Gap of a frustration-free condensate with 4 modes

N bosons with annihilators a, b, c, d have the Hamiltonian H/N, where H = B₁†B₁ + B₂†B₂ + 2B₃†B₃ + B₄†B₄ + B₅†B₅ + 2B₆†B₆ and
B₁ = a² − 4b²
B₂ = ac − ad
B₃ = ac − 2c²
B₄ = ad − 2d²
B₅ = b² − c²
B₆ = b² − d²
Bound the least nonzero level Δ as N → ∞.

All bounds are rounded outwards (lower ones down, upper ones up). The percentage width comes from the printed bounds.

H is a sum of positive terms hᵢⱼ, one for each pair of particles. On monomials in the creation operators it acts by differentiation, and is an integer matrix. Two particles: H = [[2,0,0,−8,0,0], [0,3,−1,0,−8,0], [0,−1,2,0,0,−4], [−8,0,0,38,−2,−4], [0,−4,0,−2,18,0], [0,0,−2,−4,0,12]] on a²,ac,ad,b²,c²,d²; and H = 0 on any other pair. So a pair term has norm at most 40.419.

Upper bounds. A condensate φ on which every B vanishes has zero energy. Move one boson to an eigenvector of the weighted sum of ∇B∇Bᵀ/|φ|². That state is an eigenstate of H/N up to an error of order 1/√N, so each nonzero eigenvalue x is at least Δ. For example, by amplitudes a:b:c:d,
2:1:1:1 has [[19,−32,−4,−2], [−32,76,−4,−8], [−4,−4,16,−4], [−2,−8,−4,16]]/7, x(49x³ − 889x² + 3600x − 4176) = 0, so Δ ≤ 2.310.

Lower bounds. H² sums products of pair terms that coincide (≥ 0), share one particle (T) or are disjoint (R ≥ 0). If T + tR ≥ κH for n particles and some fixed t, averaging over the n-subsets of N particles gives T + tR(n − 3)/(N − 3) ≥ κH(N − 2)/(n − 2). For large N the left side is at most H², so Δ ≥ κ/(n − 2). For n = 3, κ is the least generalized eigenvalue away from the zero mode. On the classes of connected states on which H acts:
the 13 states connected to a³: κ = −3.160
a²b,abc,abd,b³,bc²,bd²: H = [[2,0,0,−24,0,0], [0,3,−1,0,−8,0], [0,−1,2,0,0,−4], [−8,0,0,114,−2,−4], [0,−4,0,−6,18,0], [0,0,−2,−12,0,12]], T = [[128,0,0,−1824,32,64], [0,0,0,0,0,0], [0,0,0,0,0,0], [−608,0,0,8664,−152,−304], [32,0,0,−456,8,16], [64,0,0,−912,16,32]], κ⁴(κ − 76) = 0, κ = 0
That proves nothing.

Lower bounds on Δ as n grows. Knabe's version uses only the n-particle gap ε and the pair term's norm, and the other columns are κ/(n − 2):
n | largest matrix | gap ε of H ≥ | Knabe (ε − 40.419)/(n − 2) | t = 0 | t = 1 | t = 100 | seconds
3 | 13 | 0.4696 | none | fails (≈ −3.2) | fails (≈ −3.2) | fails (≈ −3.2) | 0.02
4 | 22 | 1.085 | none | fails (≈ −2.4) | fails (≈ −1.8) | fails (≈ −1.3) | 0.02
5 | 34 | 1.927 | none | fails (≈ −1.6) | fails (≈ −0.91) | 1.39 | 0.03
7 | 70 | 4.152 | none | fails (≈ −0.95) | fails (≈ −0.21) | 2.02 | 0.04
10 | 161 | 8.758 | none | fails (≈ −0.48) | 0.306 | 2.20 | 0.1
15 | 444 | 19.26 | none | fails (≈ −0.14) | 0.811 | 2.276 | 2

So 2.276 ≤ Δ ≤ 2.310, a width of 1.5% of the upper bound. A worst state (uncertified) at n = 15, t = 100 has mean composition 55:14:15:16%, against 57.1:14.3:14.3:14.3% for the best condensate above.